From density inequalities to an energy bound: Lr³⁹⁺

The lawrencium ion Lr³⁹⁺ has 64 electrons and a fixed nucleus, with H = Σᵢ(−½∇ᵢ² − 103/rᵢ) + W (continuum, nonrelativistic, atomic units), where W sums 1/rᵢⱼ over 2016 pairs. A state with density ρ has kinetic energy T ≥ K∫ρ^(5/3) with K = 2.235 (Lieb–Thirring, with Frank, Hundertmark, Jex and Nam's constant), and ⟨W⟩ ≥ D(ρ) − C∫ρ^(4/3) with C = 1.68 (Lieb–Oxford), where D is the Hartree energy. Use them to bound Lr³⁹⁺'s lowest energy E.

Bounds are rounded outwards (lower ones down, upper ones up). Gaps and percentages come from the printed numbers.

The Hartree–Fock determinant [Kr] 4d¹⁰ 4f¹⁴ 5s² 5p² ³P gives E ≤ −32804. It has T = 32804 against K∫ρ^(5/3) = 24431, and a repulsion 467 below its Hartree energy against the allowance C∫ρ^(4/3) = 1022 (ρ spherically averaged). So Lieb–Thirring gives away 8373, or 26% of T, and Lieb–Oxford 555.

Without W, Lieb–Thirring gives E ≥ −1.471 × 103² × 64^(1/3) ≥ −62424, where the exact shells give −103²(2/2 + 8/8 + 18/18 + 32/32 + 4/50) ≥ −43285. To keep W, use D(ρ) ≥ ∫Vρ − D(σ), which drops D(ρ − σ) ≥ 0. Here σ is a sum of Gaussians of charges q and radii a, with the potential V = Σq erf(r/a)/r. Then E ≥ 64μ − D(σ) + ∫min[Kρ^(5/3) − Cρ^(4/3) − (103/r − V + μ)ρ], minimized over ρ at each point. With (q, a) = (0.93, 0.0051), (5.7, 0.024), (19, 0.077), (38.2, 0.21) and μ = −73, E ≥ −49553. That is still 6268 below the bare shells.

Instead, apply Lieb–Thirring only to a share ε of T, just to tame the concave term, and keep the rest exact. As f(ρ) = εKρ^(5/3) − Cρ^(4/3) ≥ −C²ρ/(4εK), that costs about εT + 64C²/(4εK) = 32804ε + 20.2/ε, which suggests ε ≈ 0.025. The full bound is best at ε = 0.024, which leaves 64 electrons in h = −0.488∇² − 103/r + V − C²/(0.096K), a shift of about 13.2. Then (q, a) = (1.2, 0.0082), (5, 0.032), (14.6, 0.086), (35.4, 0.23), (7.7, 0.4) gives D(σ) ≤ 9489.13 (the unrounded sum of self-energies near 70.1, 312, 989, 2174, 59.1 and cross terms near 205, 229, 208, 26.1, 898, 860, 108, 2375, 310, 667) and, per electron, the lower bounds 1s² −4806.68, 2s² −897.60, 2p⁶ −872.41, 3s² −276.75, 3p⁶ −264.39, 3d¹⁰ −241.48, 4s² −115.05, 4p⁶ −109.18, 4d¹⁰ −98.26, 4f¹⁴ −83.13, 5s² −66.27, 5p² −63.60, so E ≥ −24489.00 − 9489.13 ≥ −33979.

A better line under f is a tangent to its convex envelope g, taken at the local value of σ: f(ρ) ≥ g(σ) + g′(σ)(ρ − σ). For ε = 0.034, g = f above ρ = (C/(2εK))³ = 1351, where the determinant has about 17 electrons. Now h = −0.483∇² − 103/r + V + g′(σ), with (q, a) = (0.16, 0.0043), (1.2, 0.0099), (5.2, 0.034), (15.1, 0.089), (38.6, 0.24), (3.8, 0.52). The tables give its terms at a few radii (adding V's parts as rounded), and then its filled levels beside the unscreened ones.

r | σ | V | g′(σ)
0.01 | 108000 | 16 + 102 + 168 + 191 + 181 + 8 = 666 | 181
0.02 | 24700 | 8 + 60 + 155 + 188 + 181 + 8 = 600 | 42.2
0.05 | 6020 | 3 + 24 + 100 + 173 + 179 + 8 = 487 | 1.16
0.1 | 1520 | 2 + 12 + 52 + 134 + 172 + 8 = 380 | −9.01
0.2 | 279 | 0.8 + 6.0 + 26.0 + 75.4 + 147.0 + 7.9 = 263.1 | −9.29
0.5 | 8.46 | 0.3 + 2.4 + 10.4 + 30.2 + 77.0 + 6.3 = 126.6 | −9.29
1 | 0.12 | 0.2 + 1.2 + 5.2 + 15.1 + 38.6 + 3.8 = 64.1 | −9.29

subshell | electrons | −103²/(1.932n²) | determinant's orbital energy | level ≥
1s | 2 | −5491 | −4745 | −4682.59
2s | 2 | −1373 | −890 | −882.46
2p | 6 | −1373 | −865 | −860.44
3s | 2 | −610 | −271 | −271.58
3p | 6 | −610 | −258 | −260.36
3d | 10 | −610 | −235 | −239.23
4s | 2 | −343 | −107 | −111.06
4p | 6 | −343 | −101 | −105.52
4d | 10 | −343 | −89.6 | −95.01
4f | 14 | −343 | −74.1 | −80.10
5s | 2 | −220 | −54.4 | −62.51
5p | 2 | −220 | −51.9 | −59.95

With D(σ) ≤ 9538.80 (the unrounded sum of self-energies near 2.38, 58.0, 317, 1022, 2477, 11.1 and cross terms near 20.1, 27.4, 30.6, 29.0, 1.32, 199, 228, 218, 9.89, 930, 934, 42.8, 2569, 123, 289) and ∫[σg′(σ) − g(σ)] ≤ 280.67, E ≥ −23962.02 − 9538.80 − 280.67 ≥ −33782. Other shares, with σ refitted, give:

ε | constant shift: E ≥ | tangent: E ≥ | gain
0.009 | −34880 | −34873 | 7
0.02 | −34011 | −33921 | 90
0.07 | −35064 | −33994 | 1070
0.1 | −36137 | −34254 | 1883

Evaluating each step in the determinant splits the gap (uncertified):

step | constant, ε = 0.024 | tangent, ε = 0.034
Lieb–Oxford | 555 | 555
Lieb–Thirring on εT | 201 | 285
replacing f by a line | 407 | 129
D(ρ − σ) | 1 | 1
the rest (orbital relaxation, mesh and rounding) | 11 | 8

The pointwise, constant and tangent bounds miss the determinant by 51%, 3.6% and 3.0% of its energy. In the last, Lieb–Oxford causes 57% of the gap. The bound −33782 closes 91% of the bare shells' gap. Onsager's smearing, which needs no share of T, gives the best bound, E ≥ −33253. The pointwise, constant and tangent bounds took 0.5, 1 and 7 seconds, but the constant one started from the σ of Onsager's bound, which took 8.